Which occupied and virtual blocks of T1 and T2 matter: 8 electrons in 7 orbitals of beryllium difluoride with its F1–Be–F3 angle at 120°

Beryllium difluoride (BeF₂, SMILES F[Be]F, with its heavy atoms numbered from the left), with its F1–Be–F3 angle set to 120°. It lies in the yz plane. Bond lengths in Å: F1–Be, Be–F3 1.37. We keep 8 electrons in 7 localized RHF/cc-pVDZ orbitals, and freeze the other 14. Filled in the mean field: 1 = σ(F1–Be), 2 = σ(Be–F3), 3 = p(F3), 4 = px(F3). Empty: 5 = sp(Be), 6 = σ*(F1–Be), 7 = σ*(Be–F3).

H = Σ h_pq E_pq + ½ Σ (pq|rs)(E_pq E_rs − δ_qr E_ps), where E_pq = a_p†a_q + b_p†b_q, and a and b annihilate up and down electrons. Our bounds are for this finite model, defined by these rounded integrals, with h_pq = h_qp, (pq|rs) = (qp|rs) = (rs|pq) and all others zero. Repulsion integrals under 10 were replaced by their mean field. All energies are in millihartree.
h11 = −3882, h22 = −5835, h33 = −4932, h44 = −4892, h55 = −2356, h66 = −2223, h77 = −2860, h12 = −18, h13 = 30, h15 = 63, h16 = −90, h23 = 90, h25 = 249, h27 = 674, h35 = 349, h36 = 356, h37 = −36, h56 = −143, h57 = −198, h67 = 144
(11|11) = 971, (11|22) = 275, (11|33) = 251, (11|44) = 246, (11|55) = 328, (11|66) = 509, (11|77) = 313, (22|22) = 971, (22|33) = 804, (22|44) = 798, (22|55) = 328, (22|66) = 313, (22|77) = 509, (33|33) = 849, (33|44) = 760, (33|55) = 289, (33|66) = 290, (33|77) = 452, (44|44) = 834, (44|55) = 286, (44|66) = 281, (44|77) = 450, (55|55) = 421, (55|66) = 306, (55|77) = 306, (66|66) = 372, (66|77) = 303, (77|77) = 372
(15|15) = 13, (16|16) = 84, (23|23) = 128, (24|24) = 129, (25|25) = 13, (27|27) = 84, (34|34) = 41, (35|35) = 20, (36|36) = 22, (37|37) = 24, (47|47) = 23, (56|56) = 27, (57|57) = 27, (67|67) = 27
(11|15) = −63, (11|16) = 174, (11|23) = −24, (11|27) = 17, (11|35) = 10, (11|36) = 18, (11|37) = −20, (11|56) = −56, (11|57) = −52, (11|67) = −14, (22|16) = −17, (22|25) = −63, (22|27) = −174, (22|35) = −70, (22|36) = −76, (22|37) = 14, (22|56) = 52, (22|57) = 56, (22|67) = −14, (33|16) = −13, (33|23) = −11, (33|25) = −47, (33|27) = −146, (33|35) = −89, (33|36) = −93, (33|37) = 18, (33|56) = 51, (33|57) = 41, (33|67) = −22, (44|16) = −13, (44|25) = −46, (44|27) = −143, (44|35) = −75, (44|36) = −80, (44|37) = 15, (44|56) = 45, (44|57) = 43, (44|67) = −19, (55|35) = 14, (55|67) = 28, (66|15) = −16, (66|16) = 40, (66|23) = −17, (66|37) = −12, (66|56) = −18, (66|57) = −20, (66|67) = −12, (77|23) = −14, (77|25) = −16, (77|27) = −40, (77|35) = −18, (77|36) = −19, (77|56) = 20, (77|57) = 18, (77|67) = −12
(15|16) = −24, (23|25) = −12, (23|26) = −13, (23|37) = −23, (23|57) = 19, (23|67) = 27, (24|47) = −21, (25|27) = 24, (25|35) = 10, (26|37) = 10, (27|35) = 30, (27|36) = 33, (35|36) = 19, (56|57) = 21

We want the energy E of the lowest singlet to within 0.04, using only some blocks of the three-index conditions. A block takes each factor from one class of the mean field's orbitals: occupied (o), {1,2,3,4}; virtual (v), {5,6,7}. The variational 2-RDM (two-electron reduced density matrix) lower bound, or bootstrap, is a semidefinite program. Its unknowns are the one- and two-body moments (expectation values), and it minimizes ⟨H⟩ under conditions that the true state meets. The moments that it finds, the minimizer, need not be those of any state. They can be taken real, and averaged over spin rotations and the changes of orbitals' signs that leave H unchanged. We start with the sum rules ⟨N⟩ = 8, ⟨E_pq N⟩ = 8⟨E_pq⟩ and ⟨S²⟩ = 0, and with ⟨O†O⟩ ≥ 0 for every O that removes two electrons (the P condition), adds two (Q) or moves one (G). At each step we try further conditions, shortlist them, and from that list keep the cheapest that meets the target, or else the cheapest that gains at least nine tenths as much as the best. A new block can be a matrix of its own, or share one with other blocks, which adds the entries between them. If it joins the last matrix that we kept, we count only the rise in cost.

For orbital 1, say, α1 = a1†a1, β1 = b1†b1, α1′ = 1 − α1, n1 = E11, m1 = 2 − n1, and d1 projects on double occupation. A configuration lists the number of electrons in each orbital. The upper bound comes from a trial state, here the lowest singlet eigenvector, at −23527.356. Its main configurations, with their weights rounded down, are 2222000 99.5%, 2112101 0.08%, 0222020 0.07%, 2022002 0.07%, 2112011 0.05%, 2202110 0.02%. Numbers are computed in floating point unless they are called proved. Proved bounds are rounded outwards. Unproved energies and gains can be off by 1 in their last digit, as we round them so that they add up. Working uses the printed numbers, an expectation value given without working uses the unrounded moments, and a 0 may be a small number rounded.

Step 1. P, Q and G give −23528.159, which leaves a gap of 0.803. We show a few of the moments, rounded, in units of 10⁻⁴. We mostly pick ones that differ a lot from the trial state's, or that a test below depends on.
moment | meaning | trial state | minimizer
m1m3 | holes in σ(F1–Be) times holes in p(F3) | 0 | 38
m1n5 | holes in σ(F1–Be) times electrons in sp(Be) | 5 | 30
m1n6 | holes in σ(F1–Be) times electrons in σ*(F1–Be) | 34 | 45
m1n7 | holes in σ(F1–Be) times electrons in σ*(Be–F3) | 0 | 28
m2n7 | holes in σ(Be–F3) times electrons in σ*(Be–F3) | 47 | 52
n6n7 | electrons in σ*(F1–Be) times electrons in σ*(Be–F3) | 6 | 30
E61² | a pair from σ(F1–Be) to σ*(F1–Be) | −553 | −615
Against the trial state, the minimizer changes the terms of H that move no electrons by +0.72. Among the others, it saves most on moving a pair from σ(F1–Be) to σ*(F1–Be) (−0.52), then two electrons from σ(Be–F3) and p(F3) to σ*(F1–Be) and σ*(Be–F3) (−0.48), then two electrons from p(F3) to sp(Be) and σ*(F1–Be) (−0.25).
With K = n5 + n6 + n7 electrons excited, ⟨K(K − 1)⟩/⟨K⟩ would be 1 for double excitations alone. It is 0.98 in the trial state and 2.21 in the minimizer, whose excitations come in larger bunches.

To find the numbered tests, we scan thousands of simple three-index inequalities at the minimizer, and pick a few that it breaks, favouring short ones with a large estimated gain.

Erdahl's T2 condition is ⟨O†O + OO†⟩ ≥ 0 for any sum O of products of a creator followed by two annihilators. The three-body terms cancel.
(1) This tests the spins and occupations of σ(Be–F3), σ*(F1–Be) and σ*(Be–F3) with the T2 operators u = a6†a2a7 and v = b6†b2a7, writing (u,v) for ⟨u†v + vu†⟩.
(u,u) = ⟨α2α6′α7 + α2′α6α7′⟩ = ⟨α7 + α2′α6 − α2′α7 − α6α7⟩ = 19 + 2 − 16 − 7 = −2, which is already impossible
(v,v) = ⟨β2β6′α7 + β2′β6α7′⟩ = ⟨α7 + β2′β6 − β2′α7 − β6α7⟩ = 19 + 2 − 10 − 8 = 3
(u,v) = ⟨a2†b6†b2a6⟩ = −2
For O = 3u + v, (O,O) = 9(−2) + 3 + 6(−2) = −27, which is impossible. The trial state gives 37.

T1 is like T2, but for products of three annihilators.
(2) This tests the spins and occupations of σ(F1–Be), sp(Be) and σ*(F1–Be) with the T1 operators u = a1a5b6, v = a1b5a6 and w = b1a5a6.
(u,u) = ⟨α1α5β6 + α1′α5′β6′⟩ = ⟨α1′ − α1′α5 − α1′β6 + α5β6⟩ = 12 − 8 − 11 + 7 = 0
(v,v) = ⟨α1β5α6 + α1′β5′α6′⟩ = ⟨α1′ − α1′β5 − α1′α6 + β5α6⟩ = 12 − 7 − 11 + 7 = 1
(w,w) = ⟨β1α5α6 + β1′α5′α6′⟩ = ⟨β1′ − β1′α5 − β1′α6 + α5α6⟩ = 12 − 7 − 11 + 5 = −1, which is already impossible
(u,v) = ⟨−a5†b6†b5a6⟩ = −2
(u,w) = ⟨−a1†b6†b1a6⟩ = 0
(v,w) = ⟨−a1†b5†b1a5⟩ = −1
For O = u + v + w, (O,O) = 0 + 1 + (−1) + 2(−2) + 2(0) + 2(−1) = −6, which is impossible. The trial state gives 0.1.

A condition's cost is its number of Lagrange multipliers: one for an equation or inequality, and r(r + 1)/2 for each spin block with r rows, which makes 3724 for P, Q and G. Its least eigenvalue is that of its matrix at the current minimizer, in the moments' units, with a row for each distinct product of operators. Its gain is the rise in the bound when we add it and solve again.
condition | cost | least eigenvalue | gain
T1 on ooo | 220 | 9963 | 0.000
T1 on oov | 1347 | −3.5 | 0.121
T1 on ovv | 744 | −4.0 | 0.217
T1 on vvv | 37 | 9964 | 0.000
T2 on o†oo | 2380 | −0.90 | 0.005
T2 on o†ov | 5832 | −5.2 | 0.265
T2 on o†vv | 744 | 9960 | 0.000
T2 on v†oo | 1347 | 9961 | 0.000
T2 on v†ov | 3294 | −4.8 | 0.228
T2 on v†vv | 423 | −2.6 | 0.020
We keep T2 on o†ov, and the gap falls to 0.538.

Step 2. The unit is now 10⁻⁵.
moment | meaning | trial state | minimizer
m1m3 | holes in σ(F1–Be) times holes in p(F3) | 1 | 223
m1n7 | holes in σ(F1–Be) times electrons in σ*(Be–F3) | 1 | 188
m3n6 | holes in p(F3) times electrons in σ*(F1–Be) | 164 | 353
n6n7 | electrons in σ*(F1–Be) times electrons in σ*(Be–F3) | 57 | 265
E61² | a pair from σ(F1–Be) to σ*(F1–Be) | −5532 | −6038
⟨K(K − 1)⟩/⟨K⟩ is 1.87, against 0.98 in the trial state.

(3) This tests the spins and occupations of σ(F1–Be), p(F3) and σ*(F1–Be) with the T1 operators u = a1a3b6 and v = a1b3a6.
(u,u) = ⟨α1α3β6 + α1′α3′β6′⟩ = ⟨β6 + α1′α3′ − α1′β6 − α3′β6⟩ = 138 + 56 − 105 − 76 = 13
(v,v) = ⟨α1β3α6 + α1′β3′α6′⟩ = ⟨α6 + α1′β3′ − α1′α6 − β3′α6⟩ = 138 + 56 − 105 − 76 = 13
(u,v) = ⟨−a3†b6†b3a6⟩ = −25
For O = u + v, (O,O) = 13 + 13 + 2(−25) = −24, which is impossible. The trial state gives 3.5.

(4) This tests the amplitude for moving two electrons from σ(Be–F3) and σ*(F1–Be) to p(F3) and σ*(Be–F3) with the T2 operators u = a7†a1a6 and v = a2†a1a3.
(u,u) = ⟨α1α6α7′ + α1′α6′α7⟩ = ⟨α6 − α1′α6 + α1′α7 − α6α7⟩ = 138 − 105 + 47 − 66 = 14
(v,v) = ⟨α1α2′α3 + α1′α2α3′⟩ = ⟨α2′ − α1′α2′ + α1′α3′ − α2′α3′⟩ = 174 − 28 + 56 − 40 = 162
(u,v) = ⟨a3†a7†a6a2⟩ = −68
For O = 5u + 2v, (O,O) = 25(14) + 4(162) + 20(−68) = −362, which is impossible. The trial state gives 337.

From here on we list a block on its own only if its least eigenvalue is negative, and among the six lowest for single blocks. We try only a few shared matrices: up to five that add a block to the last matrix that we kept and, from step 3, up to two that pair new blocks of the other type, T1 or T2. Where there are more to choose from, we compare their least eigenvalues, and favour low ones. We solve with 14 conditions, and list 10.
condition | cost | least eigenvalue | gain
T1 on oov | 1347 | −18 | 0.032
T1 on ovv | 744 | −13 | 0.075
T2 on o†oo | 2380 | −0.02 | 0.000
T2 on v†ov | 3294 | −24 | 0.060
T2 on v†vv | 423 | −4.6 | 0.001
T2 on o†ov and o†oo in one matrix | 9676 | −11 | 0.030
T2 on o†ov and o†vv in one matrix | 4776 | −4.0 | 0.013
T2 on o†ov and v†oo in one matrix | 6819 | −59 | 0.189
T2 on o†ov and v†ov in one matrix | 11934 | −27 | 0.139
T2 on o†ov and v†vv in one matrix | 3447 | −26 | 0.132
We keep T2 on o†ov and v†oo in one matrix, and the gap falls to 0.349.

Step 3.
moment | meaning | trial state | minimizer
d6 | σ*(F1–Be) doubly occupied | 88 | 96
m1n7 | holes in σ(F1–Be) times electrons in σ*(Be–F3) | 1 | 102
m2n7 | holes in σ(Be–F3) times electrons in σ*(Be–F3) | 470 | 493
n6n7 | electrons in σ*(F1–Be) times electrons in σ*(Be–F3) | 57 | 187
E61² | a pair from σ(F1–Be) to σ*(F1–Be) | −5532 | −5745
⟨K(K − 1)⟩/⟨K⟩ is 1.32, against 0.98 in the trial state.

(5) This tests the amplitude for moving two electrons from p(F3) and σ*(F1–Be) to σ(Be–F3) and σ*(Be–F3) with the T1 operators u = a2a5a7 and v = a3a5a6.
(u,u) = ⟨α2α5α7 + α2′α5′α7′⟩ = ⟨α2′ − α2′α5 − α2′α7 + α5α7⟩ = 175 − 45 − 158 + 24 = −4, which is already impossible
(v,v) = ⟨α3α5α6 + α3′α5′α6′⟩ = ⟨α3′ − α3′α5 − α3′α6 + α5α6⟩ = 187 − 108 − 76 + 3 = 6
(u,v) = ⟨a2†a7†a6a3⟩ = −8
For O = 2u + v, (O,O) = 4(−4) + 6 + 4(−8) = −42, which is impossible. The trial state gives 5.4.

(6) This tests the amplitude for moving an electron from sp(Be) to σ*(F1–Be) with the T2 operators u = b6†a5a6 and v = b3†a3a6.
(u,u) = ⟨α5α6β6′ + α5′α6′β6⟩ = ⟨β6 + α5α6 − α5β6 − α6β6⟩ = 139 + 3 − 30 − 96 = 16
(v,v) = ⟨α3β3′α6 + α3′β3α6′⟩ = ⟨α3′ − α3′β3′ − α3′α6 + β3′α6⟩ = 187 − 94 − 76 + 50 = 67
(u,v) = ⟨−a3†b6†b3a5⟩ = −39
For O = 2u + v, (O,O) = 4(16) + 67 + 4(−39) = −25, which is impossible. The trial state gives 27.3.

We solve with 14 conditions, and list 11.
condition | cost | least eigenvalue | gain
T1 on oov | 1347 | −11 | 0.040
T1 on ovv | 744 | −10 | 0.084
T2 on o†oo | 2380 | −0.05 | 0.000
T2 on v†ov | 3294 | −14 | 0.044
T2 on v†vv | 423 | −0.82 | 0.001
T2 on o†ov, v†oo and o†oo in one matrix | 13180 | −5.1 | 0.047
T2 on o†ov, v†oo and o†vv in one matrix | 6720 | −2.5 | 0.023
T2 on o†ov, v†oo and v†ov in one matrix | 16038 | −20 | 0.151
T2 on o†ov, v†oo and v†vv in one matrix | 4905 | −37 | 0.259
T1 on ooo and ovv in one matrix | 1732 | −17 | 0.146
T1 on oov and ovv in one matrix | 4035 | −13 | 0.131
We keep T2 on o†ov, v†oo and v†vv in one matrix, and the gap falls to 0.090.

Step 4. The unit is now 10⁻⁶.
moment | meaning | trial state | minimizer
m1m3 | holes in σ(F1–Be) times holes in p(F3) | 10 | 194
m1n5 | holes in σ(F1–Be) times electrons in sp(Be) | 483 | 638
m1n6 | holes in σ(F1–Be) times electrons in σ*(F1–Be) | 3440 | 3532
m1n7 | holes in σ(F1–Be) times electrons in σ*(Be–F3) | 10 | 245
E63 | an electron from p(F3) to σ*(F1–Be) | 9494 | 9937
Against the trial state, the minimizer changes the terms of H that move no electrons by +0.245. Among the others, it saves most on moving an electron from p(F3) to σ*(F1–Be) (−0.055), then a pair from σ(F1–Be) to σ*(F1–Be) (−0.031), then an electron from σ(F1–Be) to σ*(F1–Be) (−0.029).

(7) This tests the amplitude for moving an electron from σ(Be–F3) to σ*(F1–Be) with the T1 operators u = a1a5a6 and v = a1a2a5.
(u,u) = ⟨α1α5α6 + α1′α5′α6′⟩ = ⟨α1′ − α1′α5 − α1′α6 + α5α6⟩ = 1005 − 165 − 886 + 43 = −3, which is already impossible
(v,v) = ⟨α1α2α5 + α1′α2′α5′⟩ = ⟨α5 + α1′α2′ − α1′α5 − α2′α5⟩ = 1285 + 44 − 165 − 404 = 760
(u,v) = ⟨a6†a2α1′ − a6†a2α5⟩ = −5 − 74 = −79
For O = 10u + v, (O,O) = 100(−3) + 760 + 20(−79) = −1120, which is impossible. The trial state gives 257.

We solve with 12 conditions, and list 6.
condition | cost | least eigenvalue | gain
T1 on ovv | 744 | −4.9 | 0.001
T2 on o†ov, v†oo, v†vv and o†oo in one matrix | 15124 | −29 | 0.034
T2 on o†ov, v†oo, v†vv and o†vv in one matrix | 7800 | −18 | 0.019
T2 on o†ov, v†oo, v†vv and v†ov in one matrix | 18306 | −61 | 0.048
T1 on oov and ovv in one matrix | 4035 | −35 | 0.009
T1 on ooo and ovv in one matrix | 1732 | −7.8 | 0.004
The last addition has cut the gain of T1 on ovv from 0.084 to 0.001. We keep T2 on o†ov, v†oo, v†vv and v†ov in one matrix, and the gap falls to 0.042.

Step 5. The unit is now 10⁻⁵.
moment | meaning | trial state | minimizer
m1n5 | holes in σ(F1–Be) times electrons in sp(Be) | 48 | 54
m1n6 | holes in σ(F1–Be) times electrons in σ*(F1–Be) | 344 | 347
m1n7 | holes in σ(F1–Be) times electrons in σ*(Be–F3) | 1 | 12
n6n7 | electrons in σ*(F1–Be) times electrons in σ*(Be–F3) | 57 | 68
E72² | a pair from σ(Be–F3) to σ*(Be–F3) | −5279 | −5301

(8) This tests the amplitude for moving an electron from p(F3) to σ*(F1–Be) with the T1 operators u = a1a5a6 and v = a1a3a5.
(u,u) = ⟨α1α5α6 + α1′α5′α6′⟩ = ⟨α1′ − α1′α5 − α1′α6 + α5α6⟩ = 0
(v,v) = ⟨α1α3α5 + α1′α3′α5′⟩ = ⟨α5 + α1′α3′ − α1′α5 − α3′α5⟩ = 16
(u,v) = ⟨a6†a3α1′ − a6†a3α5⟩ = 2
For O = 7u − v, (O,O) = 49(0) + 16 − 14(2) = −12, which is impossible. The trial state gives 6.5.

We solve with 10 conditions, and list 5.
condition | cost | least eigenvalue | gain
T1 on ovv | 744 | −0.09 | 0.000
T2 on o†ov, v†oo, v†vv, v†ov and o†oo in one matrix | 20596 | −1.2 | 0.023
T2 on o†ov, v†oo, v†vv, v†ov and o†vv in one matrix | 10824 | −1.3 | 0.013
T1 on oov and ovv in one matrix | 4035 | −0.35 | 0.000
T1 on ooo and ovv in one matrix | 1732 | −0.14 | 0.000
We keep T2 on o†ov, v†oo, v†vv, v†ov and o†vv in one matrix, and the gap falls to 0.029.

T2′ extends T2 by letting each of its two squares add its own single annihilators, on any of the same orbitals, to O.
These five additions cost 46686, and meet the target. For comparison, P, Q and G would leave 0.201 with all of T1 at a cost of 6958, or 0.004 with all of T2′ at a cost of 74781.

For the conditions that we kept, the Lagrange multipliers write H as a constant plus terms with nonnegative expectation values (a sum-of-squares certificate, too long to print). Rounding them and the trial state, checking in exact arithmetic and rounding the result outwards proves −23527.386 ≤ E ≤ −23527.355.
Evaluating the certificate in the trial state shows where the remaining gap is, rounded so as to add up: 0.003 in Q, 0.013 in G and 0.013 in T2 on o†ov, v†oo, v†vv, v†ov and o†vv in one matrix. The other condition has under 0.001.